Two electrons in a double well, in one dimension

Two electrons (ħ = m = 1) move in the continuum on the whole line, in the potential v(x) = −2 exp(−(x + 1.25)²) − 2 exp(−(x − 1.25)²). They have the softened Coulomb repulsion w(r) = 1/√(r² + 0.0625). E is the lowest singlet, and E′ the lowest triplet.

Bounds, including those on v, orbital energies and Onsager's cost, are rounded outwards (lower ones down, upper ones up). Gaps come from the printed numbers.

Cutting the line at ±7 with Neumann conditions can only lower E, and v ≥ −0.001 outside. With one or two electrons out there, their repulsion dropped and the rest bounded as below, the energy is at least −1.355 − 0.001 = −1.356 or −2 × 0.001 = −0.002. So a lower bound for |x| < 7 holds on the whole line, up to −1.356.

Inside the cuts, orbitals 1 to 7 have energies of at least −1.355, −1.084, −0.160, 0.029, 0.078, 0.274, 0.517. Dropping w gives E ≥ −2 × 1.355 = −2.710.

Onsager: w is positive definite, so the two electrons with countercharges 0.5 and 0.5 at −1.25 and 1.25 have energy ≥ 0, self-terms included. In place of their repulsion, v gains 0.5w(|x + 1.25|) + 0.5w(|x − 1.25|), at a cost of ½(2 + 0.5² + 0.5²)w(0) + 0.25w(2.5) ≤ 5.100. The new levels inside the cuts give E ≥ −2 × 0.131 − 5.100 = −5.362, worse than dropping w.

A preliminary trial state gives E ≤ −2.02. Bazley's inequality w ≥ P[P(w + c)⁻¹P]⁻¹P − c holds for any projection P and shift c > 0. If P keeps the orbital products with energy under the cutoff −2.02 + c, all others stay at or above −2.02, and a finite matrix gives the bound. For the orbitals (1,1) alone, ⟨w⟩ ≈ 1.224 would become 1/0.6417 − 0.7 ≈ 0.858 at c = 0.7. The cutoff −1.32 keeps five singlets and gives −2.028. The best trial state's main configurations in the first eight orbitals have these uncertified weights.
orbitals | energy | in that matrix's lowest state | in the best trial state (hard-wall orbitals)
(1,1) | −2 × 1.355 = −2.710 | 0.6739 | 0.6504
(2,2) | −2 × 1.084 = −2.168 | 0.2938 | 0.3098
(1,3) | −1.355 − 0.160 = −1.515 | 0.0323 | 0.0369
(1,5) | −1.355 + 0.078 = −1.277 | left out | 0.0014
(3,3) | −2 × 0.160 = −0.320 | left out | 0.0007
(1,7) | −1.355 + 0.517 = −0.838 | left out | 0.0002
all others | – | under 0.0005 | 0.0006

Rayleigh–Ritz with walls at ±7 gives upper bounds, and gaps are relative to w's effect, 0.688.
c | cutoff | Neumann states | lower | upper | gap | time
0.7 | −1.32 | 5 | −2.028 | −2.014 | 2.0% | 20 ms
1.5 | −0.52 | 14 | −2.0248 | −2.0178 | 1.0% | 20 ms
3 | 0.98 | 38 | −2.0233 | −2.0209 | 0.35% | 30 ms
10 | 7.98 | 157 | −2.02237 | −2.02205 | 0.047% | 40 ms
30 | 27.98 | 480 | −2.022249 | −2.022214 | 0.0051% | 0.20 s
So −2.022249 ≤ E ≤ −2.022214. The trial state has ⟨w⟩ ≈ 0.468 and largest natural occupations 1.374, 0.620, 0.006, under 0.001, with 1.00 and 1.00 electrons nearest to x = −1.25 and 1.25.

The same method encloses the other state.
state | bound without w (inside the cuts) | main orbitals and weight | lower | upper | minus E
lowest triplet | −2.439 | (1,2), 98% | −1.994018 | −1.994004 | [0.028196, 0.028245]

Other repulsions give:
w | E | E′ − E
0.1/√(r² + 0.0625) | [−2.59603, −2.59602] | [0.20506, 0.20508]
0.25/√(r² + 0.0625) | [−2.45840, −2.45836] | [0.13665, 0.13671]
0.5/√(r² + 0.0625) | [−2.28403, −2.28398] | [0.07471, 0.07477]
1.5/√(r² + 0.0625) | [−1.80205, −1.80201] | [0.01267, 0.01274]